How much do the electrons of Sn²¹⁺ repel?

Sn²¹⁺ (copper-like tin) has 29 electrons and a fixed nucleus, with H = Σᵢ(−½∇ᵢ² − 50/rᵢ) + W (continuum, nonrelativistic, atomic units), where W sums 1/rᵢⱼ over 406 pairs. Bound ⟨W⟩ and ⟨Σ1/rᵢ⟩ in an exact ground state, of energy E.

Bounds are rounded outwards (lower ones down, upper ones up). The gap and percentages come from the printed numbers.

The Hartree–Fock determinant [Ar] 3d¹⁰ 4s ²S gives E ≤ −5834. So for any number t, a lower bound L on H + tW gives, in the ground state, t⟨W⟩ ≥ L − E ≥ L + 5834. Smearing the 29 electrons to Gaussians of width s lowers their repulsion, and their difference from a screening charge (charges q shaped like exp(−r²/a²)) has a positive Coulomb energy. Dropping that square gives Onsager's inequality W ≥ Σᵢu(rᵢ) − D, with u(r) = maxₛ[Σq erf(r/√(a² + s²))/r − 1/(√(2π)s)] and D = ΣΣqq′/√(π(a² + a′²)). That leaves independent electrons, whose lowest levels we add up. At t = 0, (q, a) = (1.7, 0.03), (5.9, 0.087), (15.6, 0.24), (5.8, 0.45) gives D ≤ 1595.05 (the unrounded sum of self-energies near 38.4, 160, 405, 29.8 and cross terms near 123, 124, 24.7, 407, 84.2, 200). At a few radii, with one term for each Gaussian and the smeared electron's self-energy last, adding the terms as rounded:

r | best s | u(r) | screened charge 50 − ru
0.02 | 0.022 | 47 + 73 + 73 + 15 − 18 = 190 | 46.2
0.05 | 0.031 | 30.6 + 65.6 + 71.7 + 14.4 − 12.9 = 169.4 | 41.5
0.1 | 0.046 | 16.8 + 50.1 + 68.2 + 14.2 − 8.7 = 140.6 | 35.9
0.2 | 0.077 | 8.5 + 29.1 + 57.6 + 13.5 − 5.2 = 103.5 | 29.3
0.5 | 0.18 | 3.40 + 11.80 + 30.63 + 9.92 − 2.22 = 53.53 | 23.2
1 | 0.43 | 1.70 + 5.89 + 15.54 + 5.67 − 0.93 = 27.87 | 22.1
2 | 0.93 | 0.85 + 2.94 + 7.77 + 2.88 − 0.43 = 14.01 | 22.0

Lower bounds on the filled levels of −½∇² − 50/r + u are 1s² −1067.70, 2s² −180.04, 2p⁶ −171.13, 3s² −53.10, 3p⁶ −49.26, 3d¹⁰ −41.98, 4s −23.85, so E ≥ −4367.67 − 1595.05 ≥ −5963. That gap, 129 or 2.2% of the upper bound's size, gets divided by t, so t can't be small, while a large t distorts the atom.

The ground state's kinetic energy is |E| (virial theorem), so rescaling it gives the sharper 2|E| − t⟨W⟩ ≤ 2√(|E||L|). As |E| − √(|E||L|) grows with |E| here, 5834 may stand for |E|. The table shows both versions.

t | L | ⟨W⟩, plain | ⟨W⟩, rescaled
−1 | −7579 | ≤ 1745 | ≤ 1632
−0.95 | −7489 | ≤ 1743 | ≤ 1634
−0.7 | −7053 | ≤ 1742 | ≤ 1659
−0.5 | −6722 | ≤ 1776 | ≤ 1714
−0.3 | −6407 | ≤ 1910 | ≤ 1866
−0.15 | −6180 | ≤ 2307 | ≤ 2274
0.15 | −5755 | ≥ 526 | ≥ 528
0.3 | −5557 | ≥ 923 | ≥ 934
0.5 | −5309 | ≥ 1050 | ≥ 1074
0.7 | −5080 | ≥ 1077 | ≥ 1114
1 | −4787 | ≥ 1047 | ≥ 1098
1.5 | −4440 | ≥ 929 | ≥ 992

At t = −1, the repulsion is gone, and L = −50²(2/2 + 8/8 + 18/18 + 1/32). Hence ⟨W⟩ ≤ 2(5834 − √(5834 × 7579))/(−1) ≤ 1632.

At t = 0.7, with u and D multiplied by 1.7, (q, a) = (1.9, 0.032), (6.4, 0.098), (13.4, 0.31), (7.1, 0.68) gives 1.7D ≤ 2101.14 (the unrounded sum of self-energies near 76.5, 283, 393, 50.3 and cross terms near 226, 157, 38.0, 506, 127, 244) and, per electron, the lower bounds 1s² −982.22, 2s² −121.03, 2p⁶ −108.29, 3s² −14.78, 3p⁶ −10.47, 3d¹⁰ −2.81, 4s −1.59, so H + tW ≥ −2978.31 − 2101.14 ≥ −5080. Hence ⟨W⟩ ≥ 2(5834 − √(5834 × 5080))/0.7 ≥ 1114.

So 1114 ≤ ⟨W⟩ ≤ 1632, around the determinant's 1514. The width is 34% of that value and 4.0 times the energy gap, and rescaling removed 22% of the plain interval. The virial theorem also gives 50⟨Σ1/rᵢ⟩ = ⟨W⟩ + 2|E|, so ⟨Σ1/rᵢ⟩ is between (1114 + 11668)/50 ≥ 255 and (1632 + 11926)/50 ≤ 272. The determinant has 2 × 49.5 + 2 × 11.3 + 6 × 11.3 + 2 × 4.2 + 6 × 4.1 + 10 × 3.9 + 1 × 1.9 ≈ 263, subshell by subshell. The ratio of repulsion to nuclear attraction, ⟨W⟩/(⟨W⟩ + 2|E|), lies between 0.085 and 0.123.